Quantum Max Cut on a graph with 8 vertices and 11 edges

On 8 qubits, hᵢⱼ = (1 − SWAPᵢⱼ)/2 projects on a singlet. Bound the top eigenvalue λ of Σ hᵢⱼ over the 11 edges 1–2, 1–8, 2–3, 3–4, 3–5, 4–5, 4–7, 5–6, 5–8, 6–7, 7–8.

Bounds are rounded outwards (lower ones down, upper ones up). Percentages come from the printed bounds, and the share of λ that the matching achieves is rounded down.

Any state's score bounds λ from below. A maximum cut, {1,3,5,7} | {2,4,6,8}, misses 3–5, and scores 10/2 as a product state. Singlets on the matching 1–8, 2–3, 4–7, 5–6 leave 1/4 on the other edges, and score 4 + 7/4 = 5.75.

From above, a star of d edges has Σh ≤ (d+1)/2, so the positive parts of 2⟨h⟩ − 1 form a fractional matching. Its dual, yᵢ + yⱼ ≥ 1 with y = 1 on {1,3,5,7} (0 elsewhere), gives λ ≤ (11 + 4)/2 = 7.5.

Squares of Hermitian operators are nonnegative, and expand by h² = h and {hᵢⱼ, hᵢₖ} = (hᵢⱼ + hᵢₖ − hⱼₖ)/2.
  (3 − 2(h₁₂ + h₁₈))² = 9 − 6(h₁₂ + h₁₈) − 2h₂₈, weight 19
  (3 − 2(h₁₂ + h₂₃))² = 9 − 6(h₁₂ + h₂₃) − 2h₁₃, weight 26
  (5 − 3(h₂₃ + h₃₄) − h₃₅)² = 25 − 15(h₂₃ + h₃₄) − 6h₃₅ − 4.5h₂₄ − 1.5(h₂₅ + h₄₅), weight 4
  (5 − 3(h₂₃ + h₃₄) − 2h₃₅)² = 25 − 13.5(h₂₃ + h₃₄) − 10h₃₅ − 4.5h₂₄ − 3(h₂₅ + h₄₅), weight 4
  (7 − h₃₅ − 2h₄₅ − 5h₅₆ − 3h₅₈)² = 49 − 8h₃₅ − 15h₄₅ − 30h₅₆ − 21h₅₈ − h₃₄ − 2.5h₃₆ − 1.5h₃₈ − 5h₄₆ − 3h₄₈ − 7.5h₆₈, weight 7
  (4 − 3h₅₆ − 2h₆₇)² = 16 − 12h₅₆ − 9h₆₇ − 3h₅₇, weight 5
  (8 − 5h₄₇ − 4h₆₇ − 3h₇₈)² = 64 − 37.5h₄₇ − 32h₆₇ − 25.5h₇₈ − 10h₄₆ − 7.5h₄₈ − 6h₆₈, weight 7
  (6 − 4h₁₈ − 3h₅₈ − 2h₇₈)² = 36 − 22h₁₈ − 18h₅₈ − 13h₇₈ − 6h₁₅ − 4h₁₇ − 3h₅₇, weight 7
  (3 − 2(h₃₄ + h₃₅ + h₄₅))² = 9 − 6(h₃₄ + h₃₅ + h₄₅), weight 25
The weighted sum is ≥ 0, with constant 19×9 + 26×9 + 4×25 + 4×25 + 7×49 + 5×16 + 7×64 + 7×36 + 25×9 = 1953. Dropping non-edges, each coefficient of −h should reach 270:
  1–2: 19×6 + 26×6 = 270
  1–8: 19×6 + 7×22 = 268, short by 2
  2–3: 26×6 + 4×15 + 4×13.5 = 270
  3–4: 4×15 + 4×13.5 + 7×1 + 25×6 = 271
  3–5: 4×6 + 4×10 + 7×8 + 25×6 = 270
  4–5: 4×1.5 + 4×3 + 7×15 + 25×6 = 273
  4–7: 7×37.5 = 262.5, short by 7.5
  5–6: 7×30 + 5×12 = 270
  5–8: 7×21 + 7×18 = 273
  6–7: 5×9 + 7×32 = 269, short by 1
  7–8: 7×25.5 + 7×13 = 269.5, short by 0.5
Since h ≤ 1, λ ≤ (1953 + 11)/270 < 7.2741.

Diagonalization certifies 6.80827 ≤ λ ≤ 6.80828. Measured from the lower end, the stars are 10% off and these squares 6.8%. At level k of a hierarchy, a semidefinite program finds the best sum of squares of degree-k polynomials in Paulis or swaps:
  Pauli level 1 (28 moments): λ ≤ 9.5449, 40% off
  swap level 1 (238 moments): λ ≤ 6.8422, 0.50% off
  Pauli level 2 (238 moments): λ ≤ 6.8105, 0.033% off
  swap level 1 plus products of two edges (558 moments, 0.4 s): λ ≤ 6.80828, <0.001% off

Uncertified ⟨h⟩ at swap level 1 (in brackets, the top eigenstate): 0.66 (0.66) on 1–2, 0.71 (0.70) on 1–8, 0.79 (0.80) on 2–3, 0.63 (0.63) on 3–4, 0.18 (0.14) on 3–5, 0.56 (0.58) on 4–5, 0.65 (0.63) on 4–7, 0.77 (0.76) on 5–6, 0.59 (0.60) on 5–8, 0.69 (0.70) on 6–7, 0.61 (0.61) on 7–8. The relaxation puts 4.011 on the 10 pairs within {4…8}, where a total spin ≥ 1/2 allows (5 − 1)(5 + 3)/8 = 4. That constraint alone gives 6.8408, closing 4% of the gap.

Total spin 4 scores 0. For each lower total spin S, the top eigenvalue, and its bound from swap level 1 with ⟨hS²⟩ = S(S+1)⟨h⟩ imposed:
  S = 3, irrep [7,1], dimension 8 − 1 = 7: 2.870; bound 2.871
  S = 2, irrep [6,2], dimension 28 − 8 = 20: 4.740; bound 4.917
  S = 1, irrep [5,3], dimension 56 − 28 = 28: 6.267; bound 6.346
  S = 0, irrep [4,4], dimension 70 − 56 = 14: 6.808; bound 6.821
Only S = 0 has a bound reaching λ.

By the printed squares alone, the matching achieves 5.75/7.2741 ≥ 79.0% of λ.